Grand potential of free fermions on the rutile net at T = 1

The infinite rutile net has sites A to F in each cell (r₁,r₂,r₃). The bonds are A–B(1,0,0), A–C(0,−1,0), A–D, A–D(0,0,−1), A–E, A–E(0,0,−1), B–F, B–F(0,0,−1), C–F, C–F(0,0,−1), D–F(1,−1,0), E–F and their translates, where a bare letter means cell 0. Spinless fermions hop with the one-particle matrix h, whose elements are −1 on every bond, with site energies 1 on A, F and −1 on B, C, D, E measured from the chemical potential. With Boltzmann's constant 1, bound W = −1/6 − T ln 2 − Ω, where Ω is the grand potential per site.

Bounds are rounded outwards (lower ones down, upper ones up), and the gaps between them come from the printed numbers.

Over h's eigenvalues ε, Ω = ⟨ε⟩/2 − T⟨ln 2cosh(ε/2T)⟩. So W is the mean of g(x) = ln cosh((1/2)√x) over the spectrum of x = h². As a sum of T ln(1 + x/ν²) over Matsubara frequencies ν, g has derivatives of alternating sign. The absolute entries of h map the site weights (3, 2, 2, 2, 2, 3) to (15, 11, 11, 11, 11, 15), at most 11/2 times as much, so x ≤ 121/4. The site energies anticommute with the hopping, so x ≥ 1.

Summing the squares in a row of hᵏ gives the diagonal of h²ᵏ.
At A and F, h²: 7×1² = 7; h⁴: 7² + 2×2² + 8×1² = 65; h⁶: 4×10² + 2×9² + 7² + 4×3² + 12×2² + 32×1² = 727; h⁸: 65² + 2×32² + 8×18² + 14×4² + 12×2² + 8×1² = 9145.
At B, C, D and E, h²: 4×1² = 4; h⁴: 4² + 2² + 13×1² = 33; h⁶: 2×10² + 9² + 4² + 2×3² + 6×2² + 25×1² = 364; h⁸: 33² + 24² + 2×16² + 10×14² + 12² + 4×4² + 16×3² + 14×2² + 28×1² = 4573.

For k = 0, 1, …, the moments mₖ = ⟨xᵏ⟩ begin 1, 5, 131/3, 485, 6097, 248735/3, 3574739/3, 53527391/3. The means of (121/4 − x)xᵏ begin 101/4, 1291/12, 10031/12, 34297/4, 1218271/12, 5265993/4. Those of (x − 1)xᵏ begin 4, 116/3, 1324/3, 5612, 230444/3, 1108668, and with both factors 247/3, 2185/3, 23215/3, 278845/3.

A Gauss, Radau or Lobatto rule replaces the spectrum by a few weighted nodes with the same moments up to order K, fixing none, one or both ends of x's range as nodes. The others are the roots of a polynomial that is orthogonal under the weight which vanishes at those ends. The rule integrates a Hermite interpolant of g, whose remainder has one sign, so rules with a node at 1 give lower bounds and the others upper bounds.
K = 1: Lobatto gives (101/117) g(1) + (16/117) g(121/4) ≈ 0.1037 + 0.2818, so W ≥ 0.385.
   Gauss gives g(5), so W ≤ 0.527.
K = 2: Radau gives (7/13) g(1) + (6/13) g(29/3) ≈ 0.0647 + 0.4177, so W ≥ 0.482.
   Radau gives 0.971555 g(1291/303) + 0.0284453 g(121/4) ≈ 0.445383 + 0.058624, so W ≤ 0.505.
K = 3: Lobatto gives 0.5045 g(1) + 0.49026 g(115/13) + 0.005242 g(121/4) ≈ 0.06060 + 0.41368 + 0.01080, so W ≥ 0.4850.
   Gauss, from the roots of 21x² − 300x + 583, gives 0.7222 g(2.320) + 0.2778 g(11.97) ≈ 0.1919 + 0.2966, so W ≤ 0.4885.
K = 4: Radau, from the roots of 38x² − 757x + 3125, gives 0.41535 g(1) + 0.442657 g(5.84042) + 0.14199 g(14.081) ≈ 0.049890 + 0.265886 + 0.171279, so W ≥ 0.48705.
   Radau, from the roots of 171589x² − 2278244x + 4026415, gives 0.68341 g(2.0992) + 0.315202 g(11.1781) + 0.001389 g(121/4) ≈ 0.16554 + 0.31938 + 0.00286, so W ≤ 0.48778.
K = 5: Lobatto, from the roots of 15998x² − 302499x + 1172335, gives 0.402561 g(1) + 0.430233 g(5.4414) + 0.166933 g(13.467) + 0.000272865 g(121/4) ≈ 0.04835 + 0.24343 + 0.19479 + 0.00056, so W ≥ 0.48713.
   Gauss, from the roots of 1499x³ − 36525x² + 226911x − 266645, gives 0.54754 g(1.5268) + 0.360705 g(7.69050) + 0.091755 g(15.149) ≈ 0.09846 + 0.27198 + 0.11682, so W ≤ 0.48726.

Gaps are relative to the last row's midpoint, W ≈ 0.487.
K | W ≥ | W ≤ | gap/W
6 | 0.487204 | 0.487234 | 0.0062%
7 | 0.4872067 | 0.4872113 | 0.00094%
8 | 0.4872090 | 0.4872103 | 0.00027%
9 | 0.48720916 | 0.48720935 | 3.9×10⁻⁵%
These rules and 14 exact moments took 1 s. The high-temperature series begins 5/8 − 131/576 + 97/576 − 14807/92160 ≈ 0.4053. Over a range of T, K = 8 gives:
T | W ≥ | W ≤
4 | 0.152851 | 0.152852
2 | 0.288344 | 0.288345
1 | 0.487209 | 0.487211
1/2 | 0.69219 | 0.69231
1/4 | 0.84099 | 0.84165

Now reverse the hopping's sign on the A–C(0,−1,0) and A–D(0,0,−1) bonds.
At A, h²: 7×1² = 7; h⁴: 7² + 8×1² = 57; h⁶: 2×9² + 4×8² + 7² + 4×2² + 36×1² = 519.
At B and C, h²: 4×1² = 4; h⁴: 4² + 2² + 13×1² = 33; h⁶: 2×10² + 9² + 4² + 5×2² + 27×1² = 344.
At D, h²: 4×1² = 4; h⁴: 4² + 13×1² = 29; h⁶: 9² + 2×8² + 4² + 27×1² = 252.
At E, h²: 4×1² = 4; h⁴: 4² + 13×1² = 29; h⁶: 9² + 2×8² + 4² + 2×3² + 2×2² + 25×1² = 276.
At F, h²: 7×1² = 7; h⁴: 7² + 2×2² + 8×1² = 65; h⁶: 4×10² + 2×9² + 7² + 2×3² + 8×2² + 34×1² = 695.
The moments become 1, 5, 41, 405, 13123/3, 50005, …, first differing at m₂. With the same K for both models, it takes K = 3 to prove that this lowers Ω, by W ≥ 0.4894 against the old bound, W ≤ 0.4885.